Bounds on ground-state correlations in the Hubbard model on a chain with four-rings and three sites per cell at n = 1

Spin-½ electrons move on an infinite one-dimensional lattice with sites A, B and C in each cell. Each cell's bonds, with the far end's cell offset in brackets, are of three types:
  α: A–B, A–B(1)
  β: A–C
  γ: A–C(1), C–A(1)
Coordination numbers are 5 for A, 2 for B, and 3 for C.

  H = −Σ_bonds t T_ij + Σ_sites (U/2) q_i²,

with T_ij = Σ_σ (c†_iσ c_jσ + h.c.) and q_i = n_i − 1. Here t = 1 and U = 2. There is n = 1 electron per site, and e is the ground-state energy per site. What can be proved about ⟨q(A0)²⟩ and ⟨T(A0,B0)⟩ and about other local means, in any ground state averaged over the translations and point symmetries of H? Sites are named by position, so B1 is site B of cell 1.

Bounds and proved ranges are rounded outwards (lower ends down, upper ends up). Percentages and ratios come from the printed numbers.

Averaging also over spin rotations and the particle–hole symmetry changes none of the means bounded here. The state's expectation values (moments) have the given density, and obey four more kinds of constraint. Minimizing and maximizing a mean over all symmetric moments that do so is a semidefinite program, whose dual certifies the range.

Positivity: ⟨O†O⟩ ≥ 0 for every O on one bond, and for all linear combinations of the following. Operators are taken from windows: those of radius 0 to 2, counted in bonds, around the site A0 hold 1, 6 and 10 sites. The largest supplies c_i; b_i. That of radius 1 supplies S_i; {n_i, n_i²}; c_i c_i; c†_i c_j; c_i c_j; q_i c_j; S_i c_j; c†_i c_j c_j; S_i S_j; S_i c_l; S_i b_j. Here a pair i, j is a bond; l is two bonds from i; b_iσ = (2n_i,−σ − 1)c_iσ; S is the spin. Adjoints and all spin components are included. Positivity is also imposed for all O on the sites A0 C0 A1 B1. These involve 819 moments and give e ≥ −1.0525.

Energy: a ground state lies below every trial state. Uncorrelated sites, filled at random so as to minimize just the on-site terms, have energy 0. A Hartree–Fock state (local spins up to 0.33, a net spin of 0.17 per site) gives e ≤ −0.9340. Matrix-product states of bond dimension 16, 40 and 100 give e ≤ −0.9300, −0.9572 and −0.9610, the last with Sᶻ = 1/2 per cell. So the moments' energy is held below −0.9610.

Stationarity: ⟨[H, O]⟩ = 0 for every number-conserving O. A search among O of low degree gave ten independent equations with no new moments, raising the bound to −1.0467. Of six simple examples, the two most violated without stationarity follow. We write P_ij = c†_i↑ c†_i↓ c_j↓ c_j↑ + h.c., X_ij = Σ_σ (c†_iσ c_jσ + h.c.)(n_i,−σ − ½), Y_ij = Σ_σ (c†_iσ c_jσ + h.c.)(n_i,−σ − n_j,−σ)², S_ij = ½ c†_i σ c_j + h.c. (σ being the Pauli matrices) and R_kij = c†_k↑ c†_k↓ (c_i↓ c_j↑ + c_j↓ c_i↑) + h.c.
O = Σ_σ (n_i,−σ − ½) c†_iσ c_jσ − h.c., with i = A1, j = C2, gives after merging equivalent terms
  −1 + 2⟨q(A1)²⟩ + ⟨X(A1,A2)⟩ − ⟨q(A1) q(C2)⟩ + 4⟨S(A1)·S(C2)⟩ + 2⟨P(A1,C2)⟩ + ⟨Y(A1,C2)⟩ + ⟨X(A1,A3)⟩ − 0.5⟨q(A1) T(B1,C2)⟩ + 2⟨S(A1)·S(B1,C2)⟩ + ⟨R(A1,B1,C2)⟩ − 0.5⟨q(A1) T(C1,C2)⟩ + 2⟨S(A1)·S(C1,C2)⟩ + ⟨R(A1,C1,C2)⟩ − 0.5⟨q(A1) T(B2,C2)⟩ + 2⟨S(A1)·S(B2,C2)⟩ + ⟨R(A1,B2,C2)⟩ − 0.5⟨q(A1) T(C0,C2)⟩ + 2⟨S(A1)·S(C0,C2)⟩ + ⟨R(A1,C0,C2)⟩ = 0.
Without stationarity, the moments found at the lowest and highest ⟨q(A0)²⟩ make it −1.61 and 1.46.
O = Σ_σ (n_i,−σ − ½) c†_iσ c_jσ − h.c., with i = A1, j = B1, gives after merging equivalent terms
  −1 + 2⟨q(A1)²⟩ − ⟨q(A1) q(B1)⟩ + 4⟨S(A1)·S(B1)⟩ + 2⟨P(A1,B1)⟩ + ⟨Y(A1,B1)⟩ + ⟨X(A0,A1)⟩ − 0.5⟨q(A1) T(B1,C1)⟩ + 2⟨S(A1)·S(B1,C1)⟩ + ⟨R(A1,B1,C1)⟩ − 0.5⟨q(A1) T(B1,B2)⟩ + 2⟨S(A1)·S(B1,B2)⟩ + ⟨R(A1,B1,B2)⟩ − 0.5⟨q(A1) T(B1,C2)⟩ + 2⟨S(A1)·S(B1,C2)⟩ + ⟨R(A1,B1,C2)⟩ − 0.5⟨q(A1) T(C0,B1)⟩ + 2⟨S(A1)·S(C0,B1)⟩ + ⟨R(A1,C0,B1)⟩ = 0.
Without stationarity, the moments found at the lowest and highest ⟨q(A0)²⟩ make it −1.41 and 1.18.

Stability: the state is a ground state of H − μN for some chemical potential μ, so ⟨O†[H − μN, O]⟩ ≥ 0. This is imposed for linear combinations of one-site operators from the window of radius 1. Particle–hole symmetry allows μ = 0, so they may add or remove particles. For Hermitian O it is the sum rule ⟨[O, [H, O]]⟩ ≥ 0:
  O = q(A0) gives 2⟨T(A0,B0)⟩ + ⟨T(A0,C0)⟩ + 2⟨T(A0,C1)⟩ ≥ 0.

The table has the proved ranges as constraints are added, and then as some are weakened again.
constraints | ⟨q(A0)²⟩ | ⟨T(A0,B0)⟩ | seconds
single bonds and energy | 0.022 to 0.914 | −1.048 to 2.000 | <0.1
positivity and energy | 0.217 to 0.621 | 0.426 to 1.145 | 4
+ stationarity | 0.317 to 0.523 | 0.558 to 1.098 | 4
+ stability | 0.317 to 0.523 | 0.558 to 1.098 | 4
all four, with the mean-field ceiling −0.9340 | 0.303 to 0.538 | 0.498 to 1.118 | 4
no energy ceiling | 0.198 to 0.550 | 0.173 to 1.139 | 5
no energy ceiling and no stability | 0.000 to 1.000 | −1.133 to 1.139 | 4
For ⟨q(A0)²⟩, stationarity narrows the range by 49%. With no ceiling it is 1.7 times as wide, and there stability cuts 65% of the range. For ⟨T(A0,B0)⟩, stationarity narrows the range by 25%. With no ceiling it is 1.8 times as wide, and there stability cuts 57% of the range.

With all constraints, the proved ranges are these, beside uncertified values.
mean | bonds apart | proved range | best trial state | mean field
⟨q(A0)²⟩ | 0 | 0.317 to 0.523 | 0.401 | 0.458
⟨q(C0)²⟩ | 0 | 0.118 to 0.601 | 0.275 | 0.308
⟨q(B0)²⟩ | 0 | 0.125 to 0.529 | 0.248 | 0.276
⟨T(A0,B0)⟩ | 1 | 0.558 to 1.098 | 0.832 | 0.836
⟨T(A0,C0)⟩ | 1 | −0.019 to 0.817 | 0.429 | 0.450
⟨T(A0,C1)⟩ | 1 | 0.528 to 1.209 | 0.857 | 0.862
⟨S(A0)·S(C1)⟩ | 1 | −0.281 to 0.039 | −0.135 | −0.114
⟨S(A0)·S(C0)⟩ | 1 | −0.303 to 0.120 | −0.058 | −0.064
⟨S(A0)·S(B0)⟩ | 1 | −0.278 to 0.037 | −0.132 | −0.114
⟨S(B0)·S(B1)⟩ | 2 | −0.576 to 0.199 | 0.105 | 0.112
⟨S(B0)·S(C0)⟩ | 2 | −0.234 to 0.166 | 0.107 | 0.108
⟨S(C0)·S(C2)⟩ | 2 | −0.551 to 0.200 | 0.093 | 0.097
⟨q(A0) q(C1)⟩ | 1 | −0.264 to 0.065 | −0.077 | −0.093
⟨q(A0) q(B0)⟩ | 1 | −0.236 to 0.054 | −0.073 | −0.087
⟨q(A0) q(C0)⟩ | 1 | −0.223 to 0.169 | −0.022 | −0.025
⟨q(B0) q(B1)⟩ | 2 | −0.407 to 0.371 | −0.003 | −0.0002

The sign of the spin correlation is left open for ⟨S(A0)·S(C1)⟩, ⟨S(A0)·S(C0)⟩, ⟨S(A0)·S(B0)⟩, ⟨S(B0)·S(B1)⟩, ⟨S(B0)·S(C0)⟩ and ⟨S(C0)·S(C2)⟩. The ranges exclude none of the mean-field values. The energy itself is known to 8.9% of the 0.9610 gained over the uncorrelated sites: −1.0467 ≤ e ≤ −0.9610.